Casimir bounds for a Heisenberg magnet on a sawtooth ring of four triangles

Site i has spin sᵢ and spin vector Sᵢ (ħ = 1). Enclose the lowest eigenvalue E₀ of
  (a) H = 4S₁·S₂ + 4S₁·S₃ + 5S₁·S₇ + 4S₁·S₈ + 3S₂·S₃ + 3S₃·S₄ + 4S₃·S₅ + 4S₄·S₅ + 4S₅·S₆ + 5S₅·S₇ + 3S₆·S₇ + 3S₇·S₈, with all spins 1/2
  (b) H = 2S₁·S₂ + S₁·S₃ + S₁·S₇ + 2S₁·S₈ + 2S₂·S₃ + 2S₃·S₄ + S₃·S₅ + 2S₄·S₅ + 2S₅·S₆ + S₅·S₇ + 2S₆·S₇ + 2S₇·S₈, with all spins 1/2

Bounds are rounded outwards (lower ones down, upper ones up). Percentages come from the rounded numbers as printed.

(a) Giving each term its own lowest eigenvalue, E₀ ≥ −69/2. Larger blocks can do better, and the addition of angular momenta solves some of them.

If the spins of two groups of sites add up to p ≥ q, the scalar product of their spin vectors is at least −q(p + 1). Allowing stars (a site with some of its neighbours), write H as the sum of the left sides in
  2S₁·(S₂ + S₈) ≥ −2·(1/2)·2 = −2
  2S₁·(S₂ + S₃ + S₇ + S₈) ≥ −2·(1/2)·3 = −3
  S₃·(S₂ + S₄) ≥ −(1/2)·2 = −1
  2S₃·(S₁ + S₂ + S₄ + S₅) ≥ −3
  2S₅·(S₄ + S₆) ≥ −2
  2S₅·(S₃ + S₄ + S₆ + S₇) ≥ −3
  3S₇·(S₁ + S₅ + S₆ + S₈) ≥ −3·(1/2)·3 = −9/2
The shared terms add up: 2 + 2 = 4 for S₁·S₂, S₁·S₈, S₁·S₃, S₃·S₅, S₄·S₅, S₅·S₆; 2 + 3 = 5 for S₁·S₇, S₅·S₇; 1 + 2 = 3 for S₂·S₃, S₃·S₄. So E₀ ≥ −37/2 = −18.5.

Over all pairs of a group with total spin S, Σ Sᵢ·Sⱼ = [S(S+1) − Σ sᵢ(sᵢ+1)]/2. Allowing fully connected groups, write H as the sum of the left sides in
  S₁·(S₂ + S₃ + S₇ + S₈) ≥ −(1/2)·3 = −3/2
  S₅·(S₃ + S₄ + S₆ + S₇) ≥ −3/2
  S₇·(S₁ + S₅) ≥ −1
  3[S₁·S₂ + S₁·S₃ + S₂·S₃] ≥ 3(3/4 − 3·(3/4))/2 = −9/4
  3[S₁·S₇ + S₁·S₈ + S₇·S₈] ≥ −9/4
  3[S₃·S₄ + S₃·S₅ + S₄·S₅] ≥ −9/4
  3[S₅·S₆ + S₅·S₇ + S₆·S₇] ≥ −9/4
Here 1 + 3 = 4 for S₁·S₂, S₁·S₃, S₁·S₈, S₃·S₅, S₄·S₅, S₅·S₆; 1 + 1 + 3 = 5 for S₁·S₇, S₅·S₇. So E₀ ≥ −13. Allowing bipartite blocks (two groups with every bond between them) gains nothing.

For an upper bound, take a + b, where a = (1,2)(3,4)(5,6)(7,8), b = (1,8)(2,3)(4,5)(6,7) are products of singlets (↑↓ − ↓↑)/√2. Between two of them, Sᵢ·Sⱼ is −3/4 or 3/4 times the overlap if their bonds link i to j in an odd or even number of steps, and otherwise 0. So
  ⟨a|H|a⟩ = (3/4)(−4 − 3 − 4 − 3) = −21/2
  ⟨a|b⟩ = −1/8, ⟨a|H|b⟩ = (−3/32)(−4 + 4 + 5 − 4 − 3 − 3 + 4 − 4 − 4 + 5 − 3 − 3) = 15/16
  ⟨b|H|b⟩ = (3/4)(−4 − 3 − 4 − 3) = −21/2
and ⟨H⟩ = [−21/2 + 2·(15/16) − 21/2]/[1 + 2·(−1/8) + 1] = −153/14 ≤ −10.9285.

Hence −13 ≤ E₀ ≤ −10.9285, a gap of 19% of the trial energy's depth below the spectrum's mean (at 0). Numerically (uncertified) E₀ ≈ −11.1284, so the lower bound has 90% of the slack.

(b) Term by term, E₀ ≥ −15.

Allowing stars, write H as the sum of the left sides in
  (1/2)S₁·(S₂ + S₃ + S₇ + S₈) ≥ −(1/2)·(1/2)·3 = −3/4
  (3/2)S₂·(S₁ + S₃) ≥ −(3/2)·(1/2)·2 = −3/2
  (1/2)S₃·(S₁ + S₂ + S₄ + S₅) ≥ −3/4
  (3/2)S₄·(S₃ + S₅) ≥ −3/2
  (1/2)S₅·(S₃ + S₄ + S₆ + S₇) ≥ −3/4
  (3/2)S₆·(S₅ + S₇) ≥ −3/2
  (1/2)S₇·(S₁ + S₅ + S₆ + S₈) ≥ −3/4
  (3/2)S₈·(S₁ + S₇) ≥ −3/2
Here 1/2 + 3/2 = 2 for S₁·S₂, S₁·S₈, S₃·S₄, S₅·S₆, S₇·S₈; 1/2 + 1/2 = 1 for S₁·S₃, S₁·S₇, S₃·S₅, S₅·S₇; 3/2 + 1/2 = 2 for S₂·S₃, S₄·S₅, S₆·S₇. So E₀ ≥ −9.

Allowing fully connected groups, write H as the sum of the left sides in
  S₁·(S₂ + S₈) ≥ −1
  S₃·(S₂ + S₄) ≥ −1
  S₅·(S₄ + S₆) ≥ −1
  S₇·(S₆ + S₈) ≥ −1
  S₁·S₂ + S₁·S₃ + S₂·S₃ ≥ (3/4 − 3·(3/4))/2 = −3/4
  S₁·S₇ + S₁·S₈ + S₇·S₈ ≥ −3/4
  S₃·S₄ + S₃·S₅ + S₄·S₅ ≥ −3/4
  S₅·S₆ + S₅·S₇ + S₆·S₇ ≥ −3/4
Here 1 + 1 = 2 for S₁·S₂, S₁·S₈, S₂·S₃, S₃·S₄, S₄·S₅, S₅·S₆, S₆·S₇, S₇·S₈. So E₀ ≥ −7. Allowing bipartite blocks gains nothing.

For an upper bound, take a − b, where a = (1,2)(3,4)(5,6)(7,8), b = (1,8)(2,3)(4,5)(6,7). So
  ⟨a|H|a⟩ = (3/4)(−2 − 2 − 2 − 2) = −6
  ⟨a|b⟩ = −1/8, ⟨a|H|b⟩ = (−3/32)(−2 + 1 + 1 − 2 − 2 − 2 + 1 − 2 − 2 + 1 − 2 − 2) = 9/8
  ⟨b|H|b⟩ = (3/4)(−2 − 2 − 2 − 2) = −6
and ⟨H⟩ = [−6 − 2·(9/8) − 6]/[1 − 2·(−1/8) + 1] = −19/3 ≤ −6.3333.

Hence −7 ≤ E₀ ≤ −6.3333, a gap of 11% of the trial energy's depth below the spectrum's mean (at 0). Numerically E₀ ≈ −6.5616, so the lower bound has 66% of the slack.